Three-index inequalities that P, Q and G leave violated

Example 1: the anion H₂NO⁻ (SMILES [NH-]O), in 6-31G

The anion H₂NO⁻ (SMILES [NH-]O). Its nuclei are fixed at these points, in Å:
N 0.055 0.143 −0.789
O 0.08 −0.097 0.702
H3 −0.426 −0.722 −1.134
H4 −0.604 0.498 1.041
We keep 14 electrons in 20 localized RHF/6-31G orbitals, and freeze 4 core electrons. Filled in Hartree–Fock: 1 = sp(N), 2 = p(N), 3 = σ(N–O), 4 = σ(N–H3), 5 = sp(O), 6 = p(O), 7 = σ(O–H4). Empty: 8 = σ*(N–O), 9 = σ*(N–H3), 10 = σ*(O–H4). Outer (empty, and beyond the valence shells): 11–14 = s, px, py, pz on N; 15–18 = s, px, py, pz on O; 19 = s on H3; 20 = s on H4.

H is the Hamiltonian in these orbitals, defined by its integrals rounded to doubles, and E₀ is its lowest singlet energy, in this finite basis and not the continuum. Energies are in millihartree, measured from the Hartree–Fock energy, rounded to −130.25292 hartree. Hartree–Fock means the solution that our iterations reach, which need not be the lowest. Bounds are proved, rounding errors included, and other numbers are only computed. The bounds are rounded outwards, and the windows between them come from the printed numbers. A solve can stop short of its optimum, usually by under 0.1 millihartree, so two solves of the same program can differ slightly.

A lower bound L comes from a semidefinite program that writes H − L as a sum of squares, plus terms that vanish at this electron number and spin. The P, Q and G conditions supply the squares O†O in which O is a sum of terms a_p a_q (P), of terms a†_p a†_q (Q), or of terms a†_p a_q and a constant (G). The T2′ condition supplies (C + u)†(C + u) + (C + v)(C + v)†, whose three-body parts cancel. Here C is a sum of cubic terms a†_p a_q a_r, and u and v are sums of single annihilators. The T1 condition supplies C†C + CC† with C a sum of terms a_p a_q a_r. For a singlet, T1 and T2′ each split by the spin of C, into a doublet and a quartet part. The quartet part of T2′ has no u or v, so it is plain T2. The dual program minimizes the energy over one- and two-electron density matrices that give the vanishing terms a zero mean and no allowed square a negative one. No real state need have these relaxed density matrices. A square's mean is a quadratic form in its coefficients, so each condition says that this form's matrix has no negative eigenvalue. To write it, we normal-order the terms with respect to Hartree–Fock, and count distinct products of spin-orbital operators as orthonormal.

An upper bound comes from a trial state, for which we try two or more choices of orbitals and starting point, suggested by a rough solve with the whole T2′ doublet, and keep the most promising. Apart from the bound, we compute the state's second-order perturbation correction, from a random sample of its terms if there are too many to sum.

A selected-CI trial state of about 1.7 million determinants in localized orbitals gives E₀ ≤ −251.7, and second-order perturbation theory would lower its energy by 0.45. P, Q and G give E₀ ≥ −307.6, so the window between the bounds is 55.9 wide.

We show by hand that no state has the relaxed density matrices of P, Q and G. Any C that is cubic in creators and annihilators has {C†, C} = C†C + CC† ≥ 0, and this anticommutator is at most a two-electron operator. To find short C that violate it, we take the terms that weigh most in the lowest eigenvectors of the T1 and T2 matrices, up to 900 for each spin and symmetry, and run a beam search over sums of up to four of them. Here are a few, picked for both violation and variety, with their coefficients rounded to integers. Spin orbitals are written as an orbital's number and a spin, n is a†a, and means are in thousandths. Everything is real, so ⟨{B†, A}⟩ = ⟨{A†, B}⟩.

Inequality 1 is of type T1, on 7 = σ(O–H4), 10 = σ*(O–H4) and 20 = outer s(H4).
Let C = a20↑ a10↑ a7↑.
{C†, C} = 1 − n7↑ − n10↑ − n20↑ + n7↑ n10↑ + n7↑ n20↑ + n10↑ n20↑
operator | trial state | relaxed
n7↑ | 984.18 | 981.22
n10↑ | 15.19 | 26.89
n20↑ | 1.25 | 4.69
n7↑ n10↑ | 2.84 | 9.76
n7↑ n20↑ | 0.38 | 2.01
n10↑ n20↑ | 0.05 | 0.58
At the relaxed density matrices:
⟨{C†, C}⟩ = 1000 − 981.22 − 26.89 − 4.69 + 9.76 + 2.01 + 0.58 = −0.45
That is negative, where the trial state gives 2.65. Imposing T1 on this triple of orbitals, with every choice of spins, raises the lower bound by 0.02.

Inequality 2 is of type T2, on 1 = sp(N), 2 = p(N) and 4 = σ(N–H3).
Let A = a†4↓ a4↑ a2↑ and B = a†1↓ a4↑ a2↑.
{A†, A} = n4↓ + n2↑ n4↑ − n2↑ n4↓ − n4↑ n4↓
{B†, B} = n1↓ + n2↑ n4↑ − n1↓ n2↑ − n1↓ n4↑
{A†, B} = a†1↓ a4↓ − n2↑ a†1↓ a4↓ − n4↑ a†1↓ a4↓
operator | trial state | relaxed
n4↓ | 983.30 | 979.06
n2↑ n4↑ | 971.17 | 950.73
n2↑ n4↓ | 972.08 | 953.47
n4↑ n4↓ | 977.08 | 974.29
a†1↓ a4↓ | 4.06 | 5.54
n2↑ a†1↓ a4↓ | 3.94 | 7.33
n4↑ a†1↓ a4↓ | 1.67 | 3.67
n1↓ | 985.95 | 977.97
n1↓ n2↑ | 974.85 | 951.86
n1↓ n4↑ | 971.12 | 964.15
At the relaxed density matrices:
⟨{A†, A}⟩ = 979.06 + 950.73 − 953.47 − 974.29 = 2.03
⟨{B†, B}⟩ = 977.97 + 950.73 − 951.86 − 964.15 = 12.69
⟨{A†, B}⟩ = 5.54 − 7.33 − 3.67 = −5.46
Take C = 5A + 2B. Then ⟨{C†, C}⟩ = 25·2.03 + 4·12.69 − 20·5.46 = −7.69.
That is negative, where the trial state gives 146.35. Imposing T2′ on these triples of orbitals, with every choice of spins and any u and v, raises the lower bound by less than 0.01.

Inequality 3 is of type T1, on 7 = σ(O–H4), 10 = σ*(O–H4) and 20 = outer s(H4).
Let A = a20↑ a7↑ a10↓ and B = a20↑ a10↑ a7↓.
{A†, A} = 1 − n7↑ − n20↑ − n10↓ + n7↑ n20↑ + n7↑ n10↓ + n10↓ n20↑
{B†, B} = 1 − n10↑ − n20↑ − n7↓ + n10↑ n20↑ + n7↓ n10↑ + n7↓ n20↑
{A†, B} = a†7↑ a†10↓ a7↓ a10↑
operator | trial state | relaxed
n7↑ | 984.18 | 981.22
n20↑ | 1.25 | 4.69
n10↓ | 15.19 | 26.89
n7↑ n20↑ | 0.38 | 2.01
n7↑ n10↓ | 6.28 | 13.30
n10↓ n20↑ | 0.15 | 0.68
a†7↑ a†10↓ a7↓ a10↑ | 3.43 | 3.54
n10↑ | 15.19 | 26.89
n7↓ | 984.18 | 981.22
n10↑ n20↑ | 0.05 | 0.58
n7↓ n10↑ | 6.28 | 13.30
n7↓ n20↑ | 0.57 | 2.45
At the relaxed density matrices:
⟨{A†, A}⟩ = 1000 − 981.22 − 4.69 − 26.89 + 2.01 + 13.30 + 0.68 = 3.19
⟨{B†, B}⟩ = 1000 − 26.89 − 4.69 − 981.22 + 0.58 + 13.30 + 2.45 = 3.53
⟨{A†, B}⟩ = 3.54
Take C = A − B. Then ⟨{C†, C}⟩ = 3.19 + 3.53 − 2·3.54 = −0.36.
That is negative, where the trial state gives 5.61. Imposing T1 on these triples of orbitals, with every choice of spins, raises the lower bound by 0.02.

Inequality 4 is of type T2, on 1 = sp(N), 2 = p(N), 4 = σ(N–H3), 11 = outer s(N) and 12 = outer px(N).
Let A = a†1↓ a2↑ a1↑, B = a†4↓ a2↑ a1↑ and D = a†11↓ a12↑ a1↑.
{A†, A} = n1↓ + n1↑ n2↑ − n1↑ n1↓ − n1↓ n2↑
{B†, B} = n4↓ + n1↑ n2↑ − n1↑ n4↓ − n2↑ n4↓
{D†, D} = n11↓ + n1↑ n12↑ − n1↑ n11↓ − n11↓ n12↑
{A†, B} = a†4↓ a1↓ − n1↑ a†4↓ a1↓ − n2↑ a†4↓ a1↓
{A†, D} = −a†2↑ a†11↓ a1↓ a12↑
{B†, D} = −a†2↑ a†11↓ a4↓ a12↑
operator | trial state | relaxed
n1↓ | 985.95 | 977.97
n1↑ n2↑ | 973.60 | 950.47
n1↑ n1↓ | 978.94 | 971.72
n1↓ n2↑ | 974.85 | 951.86
a†4↓ a1↓ | 4.06 | 5.54
n1↑ a†4↓ a1↓ | 2.90 | 5.50
n2↑ a†4↓ a1↓ | 3.94 | 7.33
a†2↑ a†11↓ a1↓ a12↑ | 3.20 | 2.96
n4↓ | 983.30 | 979.06
n1↑ n4↓ | 971.12 | 964.15
n2↑ n4↓ | 972.08 | 953.47
a†2↑ a†11↓ a4↓ a12↑ | 0.16 | 0.02
n11↓ | 4.47 | 6.27
n1↑ n12↑ | 7.49 | 7.75
n1↑ n11↓ | 2.86 | 2.22
n11↓ n12↑ | 0.95 | 2.09
At the relaxed density matrices:
⟨{A†, A}⟩ = 977.97 + 950.47 − 971.72 − 951.86 = 4.86
⟨{B†, B}⟩ = 979.06 + 950.47 − 964.15 − 953.47 = 11.91
⟨{D†, D}⟩ = 6.27 + 7.75 − 2.22 − 2.09 = 9.71
⟨{A†, B}⟩ = 5.54 − 5.50 − 7.33 = −7.29
⟨{A†, D}⟩ = −2.96
⟨{B†, D}⟩ = −0.02
Take C = 3A + 2B + D. Then ⟨{C†, C}⟩ = 9·4.86 + 4·11.91 + 9.71 − 12·7.29 − 6·2.96 − 4·0.02 = −4.23.
That is negative, where the trial state gives 61.59. Imposing T2′ on these triples of orbitals, with every choice of spins and any u and v, raises the lower bound by less than 0.01.

Inequality 5 is of type T1, on 3 = σ(N–O), 5 = sp(O), 7 = σ(O–H4), 10 = σ*(O–H4) and 20 = outer s(H4).
Let A = a10↑ a7↑ a20↓, B = a10↑ a5↑ a20↓ and D = a10↑ a3↑ a20↓.
{A†, A} = 1 − n7↑ − n10↑ − n20↓ + n7↑ n10↑ + n7↑ n20↓ + n10↑ n20↓
{B†, B} = 1 − n5↑ − n10↑ − n20↓ + n5↑ n10↑ + n5↑ n20↓ + n10↑ n20↓
{D†, D} = 1 − n3↑ − n10↑ − n20↓ + n3↑ n10↑ + n3↑ n20↓ + n10↑ n20↓
{A†, B} = −a†7↑ a5↑ + n10↑ a†7↑ a5↑ + n20↓ a†7↑ a5↑
{A†, D} = −a†7↑ a3↑ + n10↑ a†7↑ a3↑ + n20↓ a†7↑ a3↑
{B†, D} = −a†5↑ a3↑ + n10↑ a†5↑ a3↑ + n20↓ a†5↑ a3↑
operator | trial state | relaxed
n7↑ | 984.18 | 981.22
n10↑ | 15.19 | 26.89
n20↓ | 1.25 | 4.69
n7↑ n10↑ | 2.84 | 9.76
n7↑ n20↓ | 0.57 | 2.45
n10↑ n20↓ | 0.15 | 0.68
a†7↑ a5↑ | 3.54 | 4.27
n10↑ a†7↑ a5↑ | 2.99 | 3.73
n20↓ a†7↑ a5↑ | 0.16 | 0.15
a†7↑ a3↑ | 3.94 | 4.17
n10↑ a†7↑ a3↑ | 0.82 | 2.08
n20↓ a†7↑ a3↑ | 0.06 | 0.20
n5↑ | 990.19 | 985.06
n5↑ n10↑ | 13.28 | 20.58
n5↑ n20↓ | 1.16 | 3.67
a†5↑ a3↑ | 4.60 | 6.60
n10↑ a†5↑ a3↑ | −0.07 | −0.32
n20↓ a†5↑ a3↑ | 0.03 | 0.47
n3↑ | 974.88 | 970.11
n3↑ n10↑ | 13.88 | 20.41
n3↑ n20↓ | 1.12 | 2.78
At the relaxed density matrices:
⟨{A†, A}⟩ = 1000 − 981.22 − 26.89 − 4.69 + 9.76 + 2.45 + 0.68 = 0.09
⟨{B†, B}⟩ = 1000 − 985.06 − 26.89 − 4.69 + 20.58 + 3.67 + 0.68 = 8.29
⟨{D†, D}⟩ = 1000 − 970.11 − 26.89 − 4.69 + 20.41 + 2.78 + 0.68 = 22.18
⟨{A†, B}⟩ = −4.27 + 3.73 + 0.15 = −0.39
⟨{A†, D}⟩ = −4.17 + 2.08 + 0.20 = −1.89
⟨{B†, D}⟩ = −6.60 − 0.32 + 0.47 = −6.45
Take C = 6A + B + D. Then ⟨{C†, C}⟩ = 36·0.09 + 8.29 + 22.18 − 12·0.39 − 12·1.89 − 2·6.45 = −6.55.
That is negative, where the trial state gives 86.95. Imposing T1 on these triples of orbitals, with every choice of spins, raises the lower bound by 0.06.

Inequality 6 is of type T2, on 1 = sp(N), 3 = σ(N–O), 4 = σ(N–H3), 8 = σ*(N–O) and 9 = σ*(N–H3).
Let A = a†4↓ a8↓ a4↑, B = a†4↓ a8↓ a1↑, D = a†9↓ a8↓ a9↑ and F = a†4↓ a9↓ a3↑.
{A†, A} = n4↓ − n4↑ n4↓ + n4↑ n8↓ − n4↓ n8↓
{B†, B} = n4↓ − n1↑ n4↓ + n1↑ n8↓ − n4↓ n8↓
{D†, D} = n9↓ + n8↓ n9↑ − n9↑ n9↓ − n8↓ n9↓
{F†, F} = n4↓ − n3↑ n4↓ + n3↑ n9↓ − n4↓ n9↓
{A†, B} = −n4↓ a†4↑ a1↑ + n8↓ a†4↑ a1↑
{A†, D} = −a†4↑ a†9↓ a4↓ a9↑
{A†, F} = a†4↑ a†8↓ a9↓ a3↑
{B†, D} = −a†1↑ a†9↓ a4↓ a9↑
{B†, F} = a†1↑ a†8↓ a9↓ a3↑
{D†, F} = 0
operator | trial state | relaxed
n4↓ | 983.30 | 979.06
n4↑ n4↓ | 977.08 | 974.29
n4↑ n8↓ | 27.02 | 33.81
n4↓ n8↓ | 27.19 | 34.87
n4↓ a†4↑ a1↑ | 1.67 | 3.67
n8↓ a†4↑ a1↑ | −0.19 | −0.93
a†4↑ a†9↓ a4↓ a9↑ | 3.11 | 2.90
a†4↑ a†8↓ a9↓ a3↑ | −2.07 | −6.21
n1↑ n4↓ | 971.12 | 964.15
n1↑ n8↓ | 23.94 | 28.55
a†1↑ a†9↓ a4↓ a9↑ | −0.43 | −1.19
a†1↑ a†8↓ a9↓ a3↑ | −0.22 | 0.08
n9↓ | 16.53 | 23.86
n8↓ n9↑ | 1.77 | 9.88
n9↑ n9↓ | 11.33 | 18.08
n8↓ n9↓ | 0.70 | 7.85
n3↑ n4↓ | 959.65 | 954.49
n3↑ n9↓ | 15.25 | 17.52
n4↓ n9↓ | 3.43 | 5.11
At the relaxed density matrices:
⟨{A†, A}⟩ = 979.06 − 974.29 + 33.81 − 34.87 = 3.71
⟨{B†, B}⟩ = 979.06 − 964.15 + 28.55 − 34.87 = 8.59
⟨{D†, D}⟩ = 23.86 + 9.88 − 18.08 − 7.85 = 7.81
⟨{F†, F}⟩ = 979.06 − 954.49 + 17.52 − 5.11 = 36.98
⟨{A†, B}⟩ = −3.67 − 0.93 = −4.60
⟨{A†, D}⟩ = −2.90
⟨{A†, F}⟩ = −6.21
⟨{B†, D}⟩ = 1.19
⟨{B†, F}⟩ = 0.08
Take C = 6A + 3B + 2D + F. Then ⟨{C†, C}⟩ = 36·3.71 + 9·8.59 + 4·7.81 + 36.98 − 36·4.60 − 24·2.90 − 12·6.21 + 12·1.19 + 6·0.08 = −15.87.
That is negative, where the trial state gives 196.12. Imposing T2′ on these triples of orbitals, with every choice of spins and any u and v, raises the lower bound by 0.01.

Now we try longer operators. For each condition below we find the lowest eigenvector of its whole matrix at the relaxed density matrices of P, Q and G. We rank its cubic terms by their squared coefficient times their diagonal element's height above that eigenvalue. We take the highest, with every choice of spins on the same orbitals, and impose the condition on those alone, with any u and v for T2′. The eigenvalues are those of that smaller matrix, in thousandths. A negative eigenvalue is a violation, and any above −0.05 is shown as 0.

T1 quartet:
cubic terms | lowest eigenvalue | fifth | E₀ ≥ | gain
10 | −1.0 | 0 | −307.5 | 0.1
30 | −2.3 | 0 | −307.5 | 0.1
100 | −3.1 | 0 | −307.4 | 0.2
300 | −3.7 | −0.8 | −307.1 | 0.5
1140 (all) | −4.0 | −2.8 | −303.3 | 4.3

T2 quartet:
cubic terms | lowest eigenvalue | fifth | E₀ ≥ | gain
10 | 0 | 0 | −307.6 | 0.0
30 | −2.4 | 0 | −307.5 | 0.1
100 | −4.9 | 0 | −307.2 | 0.4
300 | −6.5 | −2.0 | −306.2 | 1.4
1000 | −7.7 | −4.4 | −302.1 | 5.5
3800 (all) | −8.1 | −6.6 | −287.7 | 19.9

T2′ doublet:
cubic terms | lowest eigenvalue | fifth | E₀ ≥ | gain
16 | −2.0 | 0 | −307.5 | 0.1
43 | −9.8 | 0 | −307.1 | 0.5
155 | −17.4 | −0.8 | −305.7 | 1.9
438 | −22.9 | −4.3 | −301.2 | 6.4
1466 | −26.7 | −10.7 | −287.0 | 20.6
4207 | −28.3 | −14.7 | −264.7 | 42.9
8000 (all) | −28.6 | −18.3 | −253.9 | 53.7

Example 2: peroxynitrous acid, in the valence orbitals of 6-31G

The definitions and methods carry over from above, with every symbol now referring to this example.

Peroxynitrous acid (HNO₃, SMILES OON=O, with its heavy atoms numbered from the left). Its nuclei are fixed at these points, in Å:
O1 0.492 −1.469 0
O2 −0.639 −0.393 0
N −0.453 0.806 0
O4 0.546 1.442 0
H −0.015 −2.286 0
We keep 24 electrons in 17 localized RHF/6-31G valence orbitals, freeze 8 core electrons and leave out everything beyond the span of the intrinsic atomic orbitals (built on a minimal ANO-RCC basis). Filled in Hartree–Fock: 1 = sp(O1), 2 = pz(O1), 3 = σ(O1–O2), 4 = σ(O1–H), 5 = sp(O2), 6 = pz(O2), 7 = σ(O2–N), 8 = sp(N), 9 = σ(N–O4), 10 = πz(N–O4), 11 = s(O4), 12 = p(O4). Empty: 13 = σ*(O1–O2), 14 = σ*(O1–H), 15 = σ*(O2–N), 16 = σ*(N–O4), 17 = πz*(N–O4).

Energies are in millihartree, measured from the Hartree–Fock energy, rounded to −279.20872 hartree.

A selected-CI trial state of about 1 million determinants in natural orbitals gives E₀ ≤ −258.8, and second-order perturbation theory would lower its energy by 0.05. P, Q and G give E₀ ≥ −306.8, so the window between the bounds is 48.0 wide.

Inequality 1 is of type T2, on 4 = σ(O1–H), 13 = σ*(O1–O2) and 14 = σ*(O1–H).
Let C = a†13↓ a4↓ a14↑.
{C†, C} = n13↓ + n4↓ n14↑ − n13↓ n14↑ − n4↓ n13↓
operator | trial state | relaxed
n13↓ | 87.3 | 110.7
n4↓ n14↑ | 4.4 | 5.8
n13↓ n14↑ | 3.1 | 13.7
n4↓ n13↓ | 85.4 | 104.4
At the relaxed density matrices:
⟨{C†, C}⟩ = 110.7 + 5.8 − 13.7 − 104.4 = −1.6
That is negative, where the trial state gives 3.2. Imposing T2′ on this triple of orbitals, with every choice of spins and any u and v, raises the lower bound by 0.08.

Inequality 2 is of type T2, on 13 = σ*(O1–O2) and 14 = σ*(O1–H).
Let C = a†14↓ a14↑ a13↑.
{C†, C} = n14↓ + n13↑ n14↑ − n13↑ n14↓ − n14↑ n14↓
operator | trial state | relaxed
n14↓ | 13.1 | 17.3
n13↑ n14↑ | 1.6 | 8.9
n13↑ n14↓ | 3.1 | 13.7
n14↑ n14↓ | 9.9 | 14.1
At the relaxed density matrices:
⟨{C†, C}⟩ = 17.3 + 8.9 − 13.7 − 14.1 = −1.6
That is negative, where the trial state gives 1.7. Imposing T2′ on this triple of orbitals, with every choice of spins and any u and v, raises the lower bound by 0.05.

Inequality 3 is of type T2, on 1 = sp(O1), 4 = σ(O1–H), 14 = σ*(O1–H) and 17 = πz*(N–O4).
Let A = a†17↓ a14↑ a4↑ and B = a†17↓ a14↑ a1↑.
{A†, A} = n17↓ + n4↑ n14↑ − n4↑ n17↓ − n14↑ n17↓
{B†, B} = n17↓ + n1↑ n14↑ − n1↑ n17↓ − n14↑ n17↓
{A†, B} = n14↑ a†4↑ a1↑ − n17↓ a†4↑ a1↑
operator | trial state | relaxed
n17↓ | 67.02 | 94.19
n4↑ n14↑ | 2.55 | 4.14
n4↑ n17↓ | 66.21 | 86.97
n14↑ n17↓ | 1.00 | 11.48
n14↑ a†4↑ a1↑ | 3.32 | 3.77
n17↓ a†4↑ a1↑ | 0.20 | 1.00
n1↑ n14↑ | 11.72 | 14.85
n1↑ n17↓ | 66.62 | 93.12
At the relaxed density matrices:
⟨{A†, A}⟩ = 94.19 + 4.14 − 86.97 − 11.48 = −0.12
⟨{B†, B}⟩ = 94.19 + 14.85 − 93.12 − 11.48 = 4.44
⟨{A†, B}⟩ = 3.77 − 1.00 = 2.77
Take C = 2A − B. Then ⟨{C†, C}⟩ = −4·0.12 + 4.44 − 4·2.77 = −7.12.
That is negative, where the trial state gives 8.08. Imposing T2′ on these triples of orbitals, with every choice of spins and any u and v, raises the lower bound by 0.01.

Inequality 4 is of type T2, on 2 = pz(O1), 6 = pz(O2) and 17 = πz*(N–O4).
Let A = a†2↓ a17↑ a2↑ and B = a†6↓ a17↑ a2↑.
{A†, A} = n2↓ + n2↑ n17↑ − n2↑ n2↓ − n2↓ n17↑
{B†, B} = n6↓ + n2↑ n17↑ − n2↑ n6↓ − n6↓ n17↑
{A†, B} = a†6↓ a2↓ − n2↑ a†6↓ a2↓ − n17↑ a†6↓ a2↓
operator | trial state | relaxed
n2↓ | 993.79 | 986.55
n2↑ n17↑ | 61.53 | 81.42
n2↑ n2↓ | 988.18 | 975.47
n2↓ n17↑ | 66.55 | 92.29
a†6↓ a2↓ | 8.08 | 13.62
n2↑ a†6↓ a2↓ | 7.90 | 13.01
n17↑ a†6↓ a2↓ | 1.16 | 3.47
n6↓ | 973.98 | 963.31
n2↑ n6↓ | 967.96 | 950.64
n6↓ n17↑ | 60.51 | 80.65
At the relaxed density matrices:
⟨{A†, A}⟩ = 986.55 + 81.42 − 975.47 − 92.29 = 0.21
⟨{B†, B}⟩ = 963.31 + 81.42 − 950.64 − 80.65 = 13.44
⟨{A†, B}⟩ = 13.62 − 13.01 − 3.47 = −2.86
Take C = 4A + B. Then ⟨{C†, C}⟩ = 16·0.21 + 13.44 − 8·2.86 = −6.08.
That is negative, where the trial state gives 8.64. Imposing T2′ on these triples of orbitals, with every choice of spins and any u and v, raises the lower bound by less than 0.01.

Inequality 5 is of type T2, on 1 = sp(O1), 4 = σ(O1–H), 14 = σ*(O1–H) and 17 = πz*(N–O4).
Let A = a†17↓ a14↓ a4↑, B = a†17↓ a4↓ a14↑ and D = a†17↓ a14↓ a1↑.
{A†, A} = n17↓ + n4↑ n14↓ − n4↑ n17↓ − n14↓ n17↓
{B†, B} = n17↓ + n4↓ n14↑ − n14↑ n17↓ − n4↓ n17↓
{D†, D} = n17↓ + n1↑ n14↓ − n1↑ n17↓ − n14↓ n17↓
{A†, B} = a†4↑ a†14↓ a4↓ a14↑
{A†, D} = n14↓ a†4↑ a1↑ − n17↓ a†4↑ a1↑
{B†, D} = a†14↑ a†4↓ a14↓ a1↑
operator | trial state | relaxed
n17↓ | 67.02 | 94.19
n4↑ n14↓ | 4.37 | 5.79
n4↑ n17↓ | 66.21 | 86.97
n14↓ n17↓ | 0.95 | 11.27
a†4↑ a†14↓ a4↓ a14↑ | 1.82 | 1.65
n14↓ a†4↑ a1↑ | 2.71 | 2.99
n17↓ a†4↑ a1↑ | 0.20 | 1.00
n4↓ n14↑ | 4.37 | 5.79
n14↑ n17↓ | 1.00 | 11.48
n4↓ n17↓ | 66.22 | 85.74
a†14↑ a†4↓ a14↓ a1↑ | −0.61 | −0.78
n1↑ n14↓ | 11.96 | 15.22
n1↑ n17↓ | 66.62 | 93.12
At the relaxed density matrices:
⟨{A†, A}⟩ = 94.19 + 5.79 − 86.97 − 11.27 = 1.74
⟨{B†, B}⟩ = 94.19 + 5.79 − 11.48 − 85.74 = 2.76
⟨{D†, D}⟩ = 94.19 + 15.22 − 93.12 − 11.27 = 5.02
⟨{A†, B}⟩ = 1.65
⟨{A†, D}⟩ = 2.99 − 1.00 = 1.99
⟨{B†, D}⟩ = −0.78
Take C = 4A − 3B − 2D. Then ⟨{C†, C}⟩ = 16·1.74 + 9·2.76 + 4·5.02 − 24·1.65 − 16·1.99 − 12·0.78 = −8.04.
That is negative, where the trial state gives 59.69. Imposing T2′ on these triples of orbitals, with every choice of spins and any u and v, raises the lower bound by 0.01.

Inequality 6 is of type T1, on 1 = sp(O1), 3 = σ(O1–O2), 4 = σ(O1–H), 13 = σ*(O1–O2) and 14 = σ*(O1–H).
Let A = a14↑ a4↑ a3↓, B = a4↑ a3↑ a14↓, D = a14↑ a1↑ a3↓ and F = a13↑ a4↑ a3↓.
{A†, A} = 1 − n4↑ − n14↑ − n3↓ + n4↑ n14↑ + n3↓ n4↑ + n3↓ n14↑
{B†, B} = 1 − n3↑ − n4↑ − n14↓ + n3↑ n4↑ + n3↑ n14↓ + n4↑ n14↓
{D†, D} = 1 − n1↑ − n14↑ − n3↓ + n1↑ n14↑ + n1↑ n3↓ + n3↓ n14↑
{F†, F} = 1 − n4↑ − n13↑ − n3↓ + n4↑ n13↑ + n3↓ n4↑ + n3↓ n13↑
{A†, B} = −a†14↑ a†3↓ a14↓ a3↑
{A†, D} = −a†4↑ a1↑ + n14↑ a†4↑ a1↑ + n3↓ a†4↑ a1↑
{A†, F} = −a†14↑ a13↑ + n4↑ a†14↑ a13↑ + n3↓ a†14↑ a13↑
{B†, D} = 0
{B†, F} = −a†3↑ a†14↓ a3↓ a13↑
{D†, F} = a†1↑ a†14↑ a13↑ a4↑
operator | trial state | relaxed
n4↑ | 988.81 | 986.52
n14↑ | 13.14 | 17.27
n3↓ | 958.66 | 957.65
n4↑ n14↑ | 2.55 | 4.14
n3↓ n4↑ | 949.00 | 947.35
n3↓ n14↑ | 11.57 | 11.89
a†14↑ a†3↓ a14↓ a3↑ | −0.38 | −1.41
a†4↑ a1↑ | 3.21 | 4.40
n14↑ a†4↑ a1↑ | 3.32 | 3.77
n3↓ a†4↑ a1↑ | 2.97 | 3.94
a†14↑ a13↑ | 5.42 | 8.65
n4↑ a†14↑ a13↑ | 5.11 | 8.31
n3↓ a†14↑ a13↑ | 3.76 | 7.16
n3↑ | 958.66 | 957.65
n14↓ | 13.14 | 17.27
n3↑ n4↑ | 948.17 | 945.96
n3↑ n14↓ | 11.57 | 11.89
n4↑ n14↓ | 4.37 | 5.79
a†3↑ a†14↓ a3↓ a13↑ | −0.37 | −0.56
n1↑ | 995.57 | 993.77
n1↑ n14↑ | 11.72 | 14.85
n1↑ n3↓ | 955.59 | 952.96
a†1↑ a†14↑ a13↑ a4↑ | 1.31 | 1.86
n13↑ | 87.27 | 110.66
n4↑ n13↑ | 85.36 | 104.39
n3↓ n13↑ | 50.98 | 73.57
At the relaxed density matrices:
⟨{A†, A}⟩ = 1000 − 986.52 − 17.27 − 957.65 + 4.14 + 947.35 + 11.89 = 1.94
⟨{B†, B}⟩ = 1000 − 957.65 − 986.52 − 17.27 + 945.96 + 11.89 + 5.79 = 2.20
⟨{D†, D}⟩ = 1000 − 993.77 − 17.27 − 957.65 + 14.85 + 952.96 + 11.89 = 11.01
⟨{F†, F}⟩ = 1000 − 986.52 − 110.66 − 957.65 + 104.39 + 947.35 + 73.57 = 70.48
⟨{A†, B}⟩ = 1.41
⟨{A†, D}⟩ = −4.40 + 3.77 + 3.94 = 3.31
⟨{A†, F}⟩ = −8.65 + 8.31 + 7.16 = 6.82
⟨{B†, F}⟩ = 0.56
⟨{D†, F}⟩ = 1.86
Take C = 10A − 5B − 3D − F. Then ⟨{C†, C}⟩ = 100·1.94 + 25·2.20 + 9·11.01 + 70.48 − 100·1.41 − 60·3.31 − 20·6.82 + 10·0.56 + 6·1.86 = −40.67.
That is negative, where the trial state gives 212.45. Imposing T1 on these triples of orbitals, with every choice of spins, raises the lower bound by less than 0.01.

Now we try longer operators.

T2 quartet:
cubic terms | lowest eigenvalue | fifth | E₀ ≥ | gain
10 | 0 | 0 | −306.8 | 0.0
30 | −1.1 | 0 | −306.8 | 0.0
100 | −6.6 | 0 | −306.4 | 0.4
300 | −8.7 | −2.8 | −304.5 | 2.3
2312 (all) | −9.7 | −7.3 | −289.4 | 17.4

T2′ doublet:
cubic terms | lowest eigenvalue | fifth | E₀ ≥ | gain
14 | 0 | 0 | −306.8 | 0.0
45 | −5.5 | 0 | −306.8 | 0.0
152 | −19.4 | 0 | −305.7 | 1.1
449 | −26.3 | −8.1 | −298.9 | 7.9
1388 | −30.4 | −18.6 | −276.5 | 30.3
4913 (all) | −31.0 | −23.6 | −262.3 | 44.5